Weighted clusters for the spin-1/2 Heisenberg model in a field on an eight-coordinated trigonal net, J = (0.4, 1), h = 0.8

Spins 1/2 sit on an infinite eight-coordinated trigonal net. Its 3D cell has three sites (A1 to A3), and A2(0,1,0) is A2 shifted by (0,1,0) cells. Each cell's twelve bonds form two symmetry classes:
class 1, J₁ = 0.4: A1–A2(0,1,0), A1–A2(1,−1,−1), A1–A3(1,0,0), A1–A3(−1,1,−1), A2–A3(−1,0,−1), A2–A3(0,1,1) (making sheets)
class 2, J₂ = 1: A1–A2, A1–A2(1,0,−1), A1–A3, A1–A3(0,1,−1), A2–A3(−1,0,0), A2–A3(0,1,0) (making a connected net)
H = Σ J Sᵢ·Sⱼ − h Σ Sᶻᵢ counts each bond once, with h = 0.8 and ħ = 1. Bound the ground-state energy per site, e.

Bounds are rounded outwards (lower ones down, upper ones up). Unless stated otherwise, gaps and percentages come from the printed numbers.

Let c₁, c₂ be the means of ⟨S·S⟩ over each class and m that of ⟨Sᶻ⟩ over the sites. Then e = 0.8 c₁ + 2c₂ − 0.8 m. Let each bond take the field (1/7)|J| from each end. One bond splits by its total Sᶻ, with levels −0.3, 0.1, 3/70, 11/70 in class 1; −0.75, 0.25, 3/28, 11/28 in class 2. Term by term, e ≥ −2 × 0.3 − 2 × 0.75 = −2.1000.

Any state bounds e from above. These repeat a unit along the given cell vectors, perhaps with commuting or disjoint gates on top, so that interval arithmetic can evaluate them on the infinite lattice.
optimized unit | repeated by | e ≤
twelve unentangled spins | (1,1,1) (1,−1,−1) (0,1,−1) | −0.4658
twelve spins with 48 commuting gates exp(−iθSᶻSᶻ), one a bond, in local axes | (1,1,1) (1,−1,−1) (0,1,−1) | −0.5955
one 12-site cluster | (1,1,1) (1,−1,−1) (0,1,−1) | −0.5565
one 12-site cluster joined by three 4-site gates | (1,1,1) (1,−1,−1) (0,1,−1) | −0.5965

For Anderson's cluster bound, spread one cell's total couplings, 2.4 for c₁, 6 for c₂ and −2.4 for m, over the matching terms in a cluster, to make an operator W. Averaged over its symmetry copies, ⟨W⟩ = 3e in the ground state, so e ≥ λ/3 for its lowest eigenvalue λ. The weights can be tuned, and other terms added with weights that cancel over equivalent places, since neither changes that average. These are six of 50 clusters tried with tuned weights, each the best trade-off of bound and simplicity in its size range, except V, picked as a weaker contrast:
I, A1 with five of its eight neighbours: A1, A3, A2, A3(0,1,−1), A2(1,−1,−1), A3(1,0,0)
II, A1 with six of its eight neighbours: A1, A3, A2, A3(0,1,−1), A2(1,−1,−1), A3(1,0,0), A2(1,0,−1)
III, A1 with its eight neighbours: A1, A2(0,1,0), A3(1,0,0), A2(1,−1,−1), A3(−1,1,−1), A2, A3, A2(1,0,−1), A3(0,1,−1)
IV, a square with eight of its 22 neighbours: A1, A2, A1(0,−1,0), A2(1,−1,−1), A3(1,0,0), A3(−1,0,−1), A3, A3(0,0,−1), A2(0,−1,0), A2(1,0,−1), A3(0,−1,0), A3(0,1,−1)
V, a class-1 triangle with six of its 18 neighbours and three further sites: A1, A2(0,1,0), A3(−1,1,−1), A2, A1(−1,0,0), A1(0,1,0), A2(0,1,−1), A3(−1,1,0), A3(0,1,−1), A2(0,0,−1), A3(0,1,0), A1(−1,1,0)
VI, a square with ten of its 22 neighbours: A1, A2, A1(0,−1,0), A2(1,−1,−1), A3(1,0,0), A3(−1,0,−1), A3, A3(0,0,−1), A2(0,−1,0), A2(1,0,−1), A1(−1,0,1), A1(1,−1,−1), A3(0,−1,0), A3(0,1,−1)

The table has certified lower bounds on e, with the number of free weights in brackets. The gap is from a row's best bound to the best trial state's energy, relative to that energy's magnitude, 0.5965.
cluster | sites | bonds by class | equal weights | tuned weights | added pair terms | added three-site terms | gap | seconds
I | 6 | 3+3 | −1.1667 | −0.9551 (9) | −0.9530 (21) | −0.9525 (42) | 60% | 0.3
II | 7 | 3+4 | −1.1215 | −0.8843 (5) | −0.8818 (11) | −0.8812 (21) | 48% | 0.4
III | 9 | 6+4 | −1.0933 | −0.8729 (3) | −0.8702 (5) | −0.8697 (6) | 46% | 1
IV | 12 | 6+10 | −0.9735 | −0.8286 (11) | −0.7489 (51) | not run | 26% | 5
V | 12 | 6+12 | −0.9255 | −0.9101 (1) | −0.8545 (3) | −0.8495 (7) | 42% | 2
VI | 14 | 8+12 | −0.9671 | −0.8265 (14) | −0.7412 (68) | not run | 24% | 54
On VI, tuned weights close 38% of the gap from −0.9671 and added pair terms 23%.

Number the sites of IV from 1 to 12. Each row's terms share its weight evenly.
for | terms | equal weight | mean in a ground state of that W | tuned weight
c₁ | 1–4, 2–3 | 0.8 | 0.083 | 1.32
c₁ | 1–5, 3–6 | 0.8 | −0.218 | 0.75
c₁ | 2–6, 4–5 | 0.8 | −0.484 | 0.33
c₂ | 1–2, 3–4 | 1.2 | −0.358 | 1.42
c₂ | 1–7, 3–8 | 1.2 | −0.288 | 1.46
c₂ | 1–10, 3–9 | 1.2 | −0.288 | 1.46
c₂ | 1–12, 3–11 | 1.2 | −0.363 | 1.16
c₂ | 7–9, 8–10 | 1.2 | −0.557 | 0.5
m | 1, 3 | −0.4 | −0.094 | −1.27
m | 2, 4 | −0.4 | 0.143 | −0.35
m | 5, 6 | −0.4 | 0.029 | −0.09
m | 7, 8 | −0.4 | 0.044 | −0.27
m | 9, 10 | −0.4 | 0.044 | −0.26
m | 11, 12 | −0.4 | 0.334 | −0.16
Equal weights let c₂ be −0.557 on 7–9 but −0.288 on the equivalent 1–7. Tuning gives these two terms the weights 0.25 and 0.73, and both means become −0.326 in a mixture of the tuned W's lowest states. For total Sᶻ = 0, 1, 2, 3, 4, W's lowest levels are −2.4839, −2.4861, −2.4862, −2.4847, −2.4638, and no other sector goes below the least of them. With these rounded weights, interval Cholesky factorization proves W ≥ −2.4863, so e ≥ −0.8288. The table's −0.8286 comes from a separate certificate, with the weights tuned to seven decimals.

That optimum still tells apart operators that the lattice makes equivalent. Added terms equalize the sets (a), (b) and (c) in turn, each the best of up to four tried, using six of the 40 further free weights.
set | added terms | mean just before its turn | weight
(a) | SˣSˣ + SʸSʸ on 2–10, 4–9 | 0.101 | 0.174
(a) | SˣSˣ + SʸSʸ on 5–11, 6–12 | −0.193 | −0.491
(a) | SˣSˣ + SʸSʸ on 7–12, 8–11 | 0.169 | 0.317
(b) | Sᶻ₂Sᶻ₁₀, Sᶻ₄Sᶻ₉ | 0.086 | 0.187
(b) | Sᶻ₆Sᶻ₁₂, Sᶻ₅Sᶻ₁₁ | −0.119 | −0.471
(b) | Sᶻ₇Sᶻ₁₂, Sᶻ₈Sᶻ₁₁ | 0.137 | 0.284
(c) | SˣSˣ + SʸSʸ on 1–9, 3–10 | 0.043 | −0.408
(c) | SˣSˣ + SʸSʸ on 2–12, 4–11 | 0.119 | 0.047
(c) | SˣSˣ + SʸSʸ on 7–10, 8–9 | 0.148 | 0.361
The 14 earlier weights are now 1.152, 0.77, 0.478, 1.466, 1.384, 1.463, 1.308, 0.379, −1.332, −0.415, −0.1, −0.152, −0.172, −0.229. With this rounding, W ≥ −2.3766, so e ≥ −0.7922, a gain of 0.0366. With unrounded weights, the three steps bring 26.6%, 56.5% and 16.9% of the gain. The table's −0.7489 comes from a separate certificate, with all 51 free weights tuned to seven decimals.

The best lower bound is the table's entry for VI with added pair terms, whose certificate isn't printed. So −0.7412 ≤ e ≤ −0.5965, which is 0.1307 to 0.2754 below the unentangled state's −0.4658.
uncertified mean | optimum of cluster VI | best trial state | difference × coefficient in e
c₁ | −0.1328 | −0.0246 | 0.0866
c₂ | −0.2910 | −0.2607 | 0.0606
m | 0.0662 | 0.0692 | −0.0024
The last column adds up to 0.1448, which differs from cluster VI's gap of 0.1447 owing to rounding.

Retuning cluster IV, without added terms, at other values of h gives these bounds, beside its uncertified means:
h | e ≥ | c₁ | c₂ | m
0.2 | −0.8060 | −0.17 | −0.33 | 0.02
0.4 | −0.8108 | −0.17 | −0.33 | 0.03
0.6 | −0.8183 | −0.16 | −0.33 | 0.04
1 | −0.8415 | −0.16 | −0.32 | 0.07
1.2 | −0.8574 | −0.15 | −0.31 | 0.09
1.6 | −0.9003 | −0.15 | −0.29 | 0.12
Used as a trial state at another h, the original ground state has energy e + (−m)(h − 0.8), which can't be below that row's bound. Since e ≤ −0.5965, h = 1.6 gives m ≤ (−0.9003 + 0.5965)/(−0.8) ≤ 0.380 and h = 0.2 gives m ≥ (−0.8060 + 0.5965)/0.6 ≥ −0.350.